Limits on short-range order in an alloy on the hcp lattice

The infinite hcp lattice consists of the integer points (x, y, z) with x − y ≡ 0 mod 3 for even z and x − y ≡ 1 mod 3 for odd z, with metric R² = x² + xy + y² + 2z². A fraction θ of the sites hold solute atoms (n = 1), and the rest host atoms (n = 0). Each symmetry class of pairs has a mean P = ⟨nᵢnⱼ⟩ and a Warren–Cowley parameter α = (P − θ²)/(θ − θ²).

class | R² | example | pairs per site
1 | 3 | (0,0,0) to (1,1,0), Δz = 0 | 3
1′ | 3 | (0,0,0) to (1,0,1), Δz = ±1 | 3
2 | 6 | (0,0,0) to (0,2,1) | 3
5 | 11 | (0,0,0) to (1,1,2) | 6

Bound α₅ from both sides, over all arrangements with (θ, α₁, α₁′, α₂) = (1/2, 0.05, −0.1, 0), (1/2, 0.05, −0.5, 0.1), (1/3, −0.15, 0.2, 0.25) or (2/5, −0.25, −0.05, −0.2).

An inequality that holds in every state of a small cluster can be averaged over all the cluster's symmetry images. That makes it a linear constraint on the moments (θ, P₁, P₁′, P₂, P₅) in any configuration, periodic or not. Below, a, b, c, … are the values on a cluster's sites, in order, and brackets give the classes of their pairs. Coexisting domains of periodic structures attain any weighted mean of their moments.

For (1/2, 0.05, −0.1, 0), P = (1 + α)/4.
On the equilateral triangle a (0,0,0), b (1,1,0), c (−1,2,0) [all pairs in class 1], the integer N = a+b+c has ⟨N⟩ = 3θ and ⟨N²⟩ = 3θ + 6P₁, so (N−1)(N−2) ≥ 0 gives L₁ = 1 − 3θ + 3P₁ ≥ 0.
P₁ = (3θ + L₁ − 1)/3 ≥ 1/6, so α₁ ≥ −1/3. Let I be solute atoms only where y + z ≡ 0 mod 3 (6-site cell, space group C2/c), with moments (1/3, 0, 1/9, 1/9, 1/6). Let II be host atoms only where 2x − z ≡ 0, 1 mod 5 (10-site cell, space group C2/c), with moments (3/5, 4/15, 1/3, 2/5, 13/30). The mixture (3/8) I + (5/8) II attains it.
On (0,0,0), (1,1,0) [in class 1], L₂ = ⟨a(1−b)⟩ = θ − P₁ ≥ 0.
P₁ = θ − L₂ ≤ 1/2, so α₁ ≤ 1. Let III be the pure host, with moments (0, 0, 0, 0, 0). Let IV be the pure solute, with moments (1, 1, 1, 1, 1). The mixture (1/2) III + (1/2) IV attains it.

Now fix α₁ = 0.05, so that P₁ = 21/80.
On the equilateral triangle a (0,0,0), b (1,1,0), c (1,0,1) [ab in class 1; ac, bc in 1′], (a+b+c−1)(a+b+c−2) ≥ 0 gives L₃ = 1 − 3θ + P₁ + 2P₁′ ≥ 0.
P₁′ = (3θ + L₃ − 1 − P₁)/2 ≥ 19/160, so α₁′ ≥ −21/40. Let V be solute atoms only where x + y ≡ 0 mod 2 (4-site cell, B19 order), with moments (1/2, 1/6, 1/6, 1/2, 1/6). Let VI be solute atoms only where z ≡ 1 mod 2 (2-site cell, space group P-6m2), with moments (1/2, 1/2, 0, 0, 1/2). The mixture (57/80) V + (23/80) VI attains it.
On the sites of L₃, (a+b−c)(a+b−c−1) ≥ 0 gives L₄ = θ + P₁ − 2P₁′ ≥ 0.
P₁′ = (θ + P₁ − L₄)/2 ≤ 61/160, so α₁′ ≤ 21/40. Let VII be solute atoms only where x + y + z ≡ 0 mod 2 (4-site cell, space group Pmmn), with moments (1/2, 1/6, 1/3, 0, 1/6). The mixture (23/160) III + (57/80) VII + (23/160) IV attains it.

Now fix α₁′ = −0.1, so that P₁ = 21/80 and P₁′ = 9/40.
On a (0,0,0), b (1,1,0), c (−1,2,0), d (1,0,1), e (0,2,1) [ab, ac, bc, de in 1; ad, bd, be, ce in 1′; ae, cd in 2], N = a+b+c+d+e has ⟨N⟩ = 5θ and ⟨N²⟩ = 5θ + 8P₁ + 8P₁′ + 4P₂, so (N−2)(N−3) ≥ 0 gives L₅ = 3 − 10θ + 4P₁ + 4P₁′ + 2P₂ ≥ 0.
P₂ = (10θ + L₅ − 3 − 4P₁ − 4P₁′)/2 ≥ 1/40, so α₂ ≥ −9/10. Let VIII be solute atoms only where y + 2z ≡ 0, 1 mod 4 (8-site cell, space group Pnma), with moments (1/2, 1/6, 1/6, 1/3, 1/6). The mixture (3/40) VIII + (51/80) VII + (23/80) VI attains it.
On (0,0,0), (1,1,0), (0,2,1) [ab in 1; bc in 1′; ac in 2], (b+c−a)(b+c−a−1) ≥ 0 gives L₆ = θ − P₁ + P₁′ − P₂ ≥ 0.
P₂ = θ − P₁ + P₁′ − L₆ ≤ 37/80, so α₂ ≤ 17/20. The mixture (17/160) III + (57/80) V + (3/40) VI + (17/160) IV attains it.

Now fix α₂ = 0, so that P₁ = 21/80, P₁′ = 9/40 and P₂ = 1/4.
On (0,0,0), (−1,2,0), (1,1,2) [ab in 1; ac, bc in 5], (a+b+c−1)(a+b+c−2) ≥ 0 gives L₇ = 1 − 3θ + P₁ + 2P₅ ≥ 0.
P₅ = (3θ + L₇ − 1 − P₁)/2 ≥ 19/160, so α₅ ≥ −21/40. Let IX be solute atoms only where z ≡ 0, 3 mod 4 (4-site cell, space group P-3m1), with moments (1/2, 1/2, 1/4, 1/4, 0). The mixture (9/20) VIII + (9/160) V + (33/160) VII + (23/80) IX attains it.
On the sites of L₇, (a+b−c)(a+b−c−1) ≥ 0 gives L₈ = θ + P₁ − 2P₅ ≥ 0.
P₅ = (θ + P₁ − L₈)/2 ≤ 61/160, so α₅ ≤ 21/40. The mixture (1/40) III + (27/80) I + (1/5) VI + (3/8) II + (1/16) IV attains it. These bounds on α₅ span 53% of a lone pair's range, −1 to 1.

For (1/2, 0.05, −0.5, 0.1), P = (1 + α)/4, so P₁ = 21/80, P₁′ = 1/8 and P₂ = 11/40.
On (0,0,0), (1,0,1), (1,1,2) [ab, bc in 1′; ac in 5], (a+b+c−1)(a+b+c−2) ≥ 0 gives L₉ = 1 − 3θ + 2P₁′ + P₅ ≥ 0.
P₅ = 3θ + L₉ − 1 − 2P₁′ ≥ 1/4, so α₅ ≥ 0. The mixture (21/40) VIII + (3/16) V + (21/80) VI + (1/40) IX attains it.
On a (1,0,−1), b (2,−1,0), c (0,0,0), d (1,1,0), e (1,0,1), f (2,−1,2), g (0,0,2), k (1,1,2), add these lines, whose means follow the arrows:
  −5(b + c + d) − 6(a + e) → −27θ
  4(bc + bd + cd) + fg + fk + gk → 15P₁
  3(ab + ac + ad + be + ce + de) → 18P₁′
  −(bg + bk + cf + ck + df + dg) → −6P₅
  3ae − (bf + cg + dk) → 0, in a further class 3, with R² = 8
Over 2⁸ states the least sum is −9, so L₁₀ = 3 − 9θ + 5P₁ + 6P₁′ − 2P₅ ≥ 0.
P₅ = (3 − 9θ + 5P₁ + 6P₁′ − L₁₀)/2 ≤ 9/32, so α₅ ≤ 1/8. Let X be solute atoms only where 2x − z ≡ 0, 1, 5 mod 6 (6-site cell, space group C2), with moments (1/2, 1/6, 2/9, 2/9, 1/3). The mixture (3/10) VIII + (3/10) V + (9/80) X + (23/80) VI attains it. These bounds on α₅ span 6.3% of a lone pair's range, −1 to 1.

For (1/3, −0.15, 0.2, 0.25), P = (1 + 2α)/9, so P₁ = 7/90, P₁′ = 7/45 and P₂ = 1/6.
On a (1,0,−1), b (−1,1,−1), c (0,2,−1), d (0,0,0), e (1,1,0), f (−1,2,0), g (1,0,1), k (−1,1,1), l (0,2,1), m (0,0,2), o (1,1,2), p (−1,2,2), r (1,0,3), s (−1,1,3), t (0,2,3), add:
  16(g + k + l) + 6(d + e + f + m + o + p) → 84θ
  6(de + df + ef + gk + gl + kl + mo + mp + op) + 2(ab + ac + bc + rs + rt + st) → 66P₁
  −4(ad + ae + bd + bf + ce + cf + mr + ms + or + ot + ps + pt) − 10(dg + dk + eg + el + fk + fl + gm + go + km + kp + lo + lp) → −168P₁′
  −4(af + be + cd + mt + os + pr) − 10(dl + ek + fg + gp + ko + lm) → −84P₂
  9(do + dp + em + ep + fm + fo) + 4(ak + al + bg + bl + cg + ck + gs + gt + kr + kt + lr + ls) → 102P₅
Over 2¹⁵ states the least sum is 0, so L₁₁ = 14θ + 11P₁ − 28P₁′ − 14P₂ + 17P₅ ≥ 0.
P₅ = (28P₁′ + 14P₂ + L₁₁ − 14θ − 11P₁)/17 ≥ 7/102, so α₅ ≥ −13/68. Let XI be solute atoms only at (0,0,0), (0,2,1), with periods (0,0,2), (2,2,0), (−2,4,0) (8-site cell, D0₁₉ order), with moments (1/4, 0, 0, 1/4, 0). Let XII be solute atoms only where y ≡ 0 mod 3 (6-site cell, space group Cmcm), with moments (1/3, 0, 1/9, 1/9, 0). Let XIII be solute atoms only where y ≡ 0, 1 mod 4 (8-site cell, space group Pbcm), with moments (1/2, 1/6, 1/3, 1/6, 1/6). Let XIV be host atoms only where 5x + 3z ≡ 0, 1, 3, 6, 8, 10, 13 mod 15 (30-site cell, space group Cmcm), with moments (8/15, 2/5, 1/3, 1/3, 2/15). The mixture (31/225) III + (68/225) XI + (7/50) XII + (29/75) XIII + (1/30) XIV only reaches −19/100.
P₅ = (θ + P₁ − L₈)/2 ≤ 37/180, so α₅ ≤ 17/40. Let XV be solute atoms only where 2x − z ≡ 0, 1 mod 5 (10-site cell, space group C2/c), with moments (2/5, 1/15, 2/15, 1/5, 7/30). The mixture (1/6) III + (3/5) I + (1/6) XV + (1/15) IV attains it. These bounds on α₅ span 41% of a lone pair's range, −1/2 to 1.

For (2/5, −0.25, −0.05, −0.2), P = (4 + 6α)/25, so P₁ = 1/10, P₁′ = 37/250 and P₂ = 14/125.
On a (1,0,−1), b (0,0,0), c (1,1,0), d (−1,2,0), e (1,0,1), f (−1,1,1), g (0,2,1), k (0,0,2), l (1,1,2), m (−1,2,2), o (1,0,3), add:
  −2(a + o) − 4(b + c + d + e + k + l + m) − 8(f + g) → −48θ
  4fg + 2(ef + eg) + bc + bd + cd + kl + km + lm → 14P₁
  2(bf + cg + df + dg + fk + fm + gl + gm) + ab + ac + be + ce + ek + el + ko + lo → 24P₁′
  2(bg + cf + fl + gk) + ad + de + em + mo → 12P₂
  af + ag + bl + bm + ck + cm + dk + dl + fo + go → 10P₅
Over 2¹¹ states the least sum is −12, so L₁₂ = 6 − 24θ + 7P₁ + 12P₁′ + 6P₂ + 5P₅ ≥ 0.
P₅ = (24θ + L₁₂ − 6 − 7P₁ − 12P₁′ − 6P₂)/5 ≥ 113/1250, so α₅ ≥ −29/100. Let XVI be solute atoms only where x + y + 3z ≡ 0, 2 mod 6 (12-site cell, space group Pmmn), with moments (1/3, 1/18, 1/9, 0, 1/18). Let XVII be solute atoms only where z ≡ 0 mod 3 (6-site cell, space group P6₃/mmc), with moments (1/3, 1/3, 0, 0, 0). The mixture (3/25) XII + (57/125) XVI + (3/125) XVII + (37/125) VIII + (13/125) VII only reaches −17/60.
On a (1,0,−1), b (−1,1,−1), c (0,2,−1), d (2,−1,0), e (0,0,0), f (−2,1,0), g (1,1,0), k (−1,2,0), l (0,3,0), m (0,−1,1), o (1,0,1), p (−1,1,1), r (2,1,1), s (0,2,1), t (−2,3,1), u (0,0,2), v (1,1,2), w (−1,2,2), add:
  2(a + b + c + u + v + w) + d + f + l + m + r + t → 18θ
  2(ab + ac + bc + uv + uw + vw) + de + dg + ef + eg + ek + fk + gk + gl + kl + mo + mp + op + or + os + ps + pt + rs + st → 30P₁
  −(ad + bf + cl + mu + rv + tw) → −6P₁′
  ak + bg + ce + dm + dr + es + fm + ft + gp + ko + lr + lt + ow + pv + su → 15P₂
  −2(am + ap + ar + as + bm + bo + bs + bt + co + cp + cr + ct + du + dv + ev + ew + fu + fw + gu + gw + ku + kv + lv + lw) → −48P₅
Over 2¹⁸ states the least sum is −1, so L₁₃ = 1 + 18θ + 30P₁ − 6P₁′ + 15P₂ − 48P₅ ≥ 0.
P₅ = (1 + 18θ + 30P₁ − 6P₁′ + 15P₂ − L₁₃)/48 ≤ 1499/6000, so α₅ ≤ 539/1440. Let XVIII be solute atoms only where 2x − z ≡ 0 mod 6 (6-site cell, space group R32), with moments (1/6, 0, 0, 0, 1/12). Let XIX be solute atoms only where 2x − z ≡ 1, 3 mod 6 (6-site cell, space group R32), with moments (1/3, 1/6, 0, 0, 1/4). Let XX be solute atoms only at (0,0,0), (0,3,0), (1,0,1), (1,1,2), (0,3,2), (0,2,3), with periods (2,2,0), (−2,4,0), (1,1,4) (16-site cell, space group Fdd2), with moments (3/8, 1/12, 1/6, 0, 1/6). Let XXI be solute atoms only where 2x − z ≡ 0, 1, 4 mod 7 (14-site cell, space group C2/c), with moments (3/7, 2/21, 4/21, 1/7, 11/42). The mixture (3/125) XVIII + (99/1750) I + (153/875) XIX + (4/875) XX + (37/50) XXI only reaches 157/420. These bounds on α₅ span 40% of a lone pair's range, −2/3 to 1.

The searches whose results were kept took 3 s.